Quantum free energy of a tilted sextic well at T = 2

With ħ and Boltzmann's constant 1, H = p²/2 + V on the whole line, and V = (1/4)x⁶ − x² + (1/2)x. Bound F = −T ln Z, where Z = tr e^(−H/T).

Bounds are rounded outwards (lower ones down, upper ones up), and the gaps between them come from the printed numbers, unless stated otherwise.

Take a Gaussian state centred at −1/6 with variances 1/2 in x and 9/4 in p. By Wick, ⟨x⁶⟩ ≈ 2.1933 and ⟨x²⟩ ≈ 0.52778, so ⟨H⟩ ≈ 1.12500 + 0.54833 − 0.52778 − 0.08333 ≈ 1.06222. The variances' product is (n + ½)² = 9/8, and that Bose occupation n gives the entropy S = (n + 1)ln(n + 1) − n ln n ≈ 1.01908. Any state has ⟨H⟩ − TS ≥ F (Gibbs–Bogoliubov), so F ≤ −0.9759.

Oscillator states |n⟩ of frequency 15/8 about −1/8 have ⟨H⟩ ≈ 0.094815n³ + 0.16722n² + 0.61928n + 0.20781, whose lowest values are 0.208, 1.089, 2.874, 6.131, 11.429. By Peierls's inequality their Boltzmann factors sum to at most Z, so all those with n ≤ 39 together give F ≤ −1.1409.

From below, V = (11/16)x² + (1/2)x − 27/16 + P with P = ((1/4)x² + 3/4)(x² − 3/2)² ≥ 0. Dropping P lowers every level, and leaves a harmonic well with floor −313/176 at −4/11 and ω² = 11/8. The floor plus T ln(2 sinh(ω/2T)), about −1.7784 − 1.0393, gives F ≥ −2.8177.

Golden–Thompson, tr e^(A+B) ≤ tr e^A e^B, puts F above its classical value: Z ≤ √(T/2π) ∫e^(−V/T). The first factor is 0.56419, and interval arithmetic puts the integral at most 3.9263, so F ≥ −1.5907. Keeping ω²x²/2 with the kinetic energy, for ω = 3/2, Mehler's kernel gives Z ≤ √(ω/(2π sinh(ω/T))) ∫exp((κx² − V)/T) with κ = ω²/2 − Tω tanh(ω/2T) ≈ 0.04993. The first factor is 0.5388, and with κ unrounded the integral is at most 4.016, so F ≥ −1.5438.

Jensen's inequality for paths about their centroid (Feynman–Hibbs) smears V with variance 1/(12T) = 1/24 into (1/4)x⁶ + (5/32)x⁴ − (251/256)x² + (1/2)x − 763/18432. The same formula then bounds Z from below, with an integral of at least 3.6063, so F ≤ −1.4206. Binding paths to their centroid with frequency ω = 3 (Feynman–Kleinert) cuts the variance to v = (T/ω²)(u coth u − 1) ≈ 0.040183, where u = ω/2T, and adds T ln(sinh u/u) − ω²v/2 ≈ 0.00328. The potential is then about 0.25x⁶ + 0.1507x⁴ − 0.9818x² + 0.5x − 0.03666. Unrounded, it gives an integral of at least 3.61116, so F ≤ −1.4233.

Another split, picked for its gap in a larger basis, is V = (131/16)x² + (1/2)x − 343/16 + P with P = ((1/4)x² + 7/4)(x² − 7/2)². Now keep P, and let Π project on the harmonic well's lowest states. The levels of ΠHΠ bound F from above. Replacing P by the smaller PΠ(ΠPΠ)⁻¹ΠP (Bazley–Fox) bounds it from below, and changes only finitely many harmonic levels, so the rest sum exactly. Gaps are relative to the estimated mean energy above V's minimum, Δ ≈ 2.21.
states | F ≥ | F ≤ | gap/Δ | time
2 | −11.723 | 0.194 | 539% | <0.01 s
4 | −4.673 | −0.781 | 176% | <0.01 s
6 | −1.688 | −1.265 | 19% | <0.01 s
8 | −1.439 | −1.414 | 1.1% | <0.01 s
12 | −1.4305 | −1.4293 | 0.054% | <0.01 s
16 | −1.430225 | −1.430177 | 0.0022% | <0.01 s
24 | −1.4302158 | −1.4302156 | 9.0×10⁻⁶% | <0.01 s
With 8 states the first levels lie in [−0.112, −0.108], [0.953, 0.956], [2.69, 2.77], [4.98, 5.03], [7.37, 8.25]. With the first split, 12 states would leave an unrounded gap of 2.9% of Δ. That split's harmonic bound beats the first row's lower bound.

These are the bounds on F over a range of temperatures, with each simple method's parameters chosen anew.
T | harmonic: F ≥ | classical: F ≥ | Mehler: F ≥ | 24 states | Gaussian: F ≤ | Peierls: F ≤ | Hibbs: F ≤ | Kleinert: F ≤
8 | −15.101 | −11.629 | −11.595 | [−11.542, −11.541] | −10.278 | −10.906 | −11.540 | −11.540
4 | −6.349 | −4.338 | −4.296 | [−4.223, −4.222] | −3.482 | −3.813 | −4.219 | −4.220
2 | −2.818 | −1.591 | −1.544 | [−1.431, −1.430] | −0.975 | −1.140 | −1.420 | −1.423
1 | −1.498 | −0.693 | −0.638 | [−0.455, −0.454] | −0.158 | −0.218 | −0.421 | −0.432
1/2 | −1.074 | −0.547 | −0.468 | [−0.169, −0.168] | 0.026 | 0.025 | −0.064 | −0.110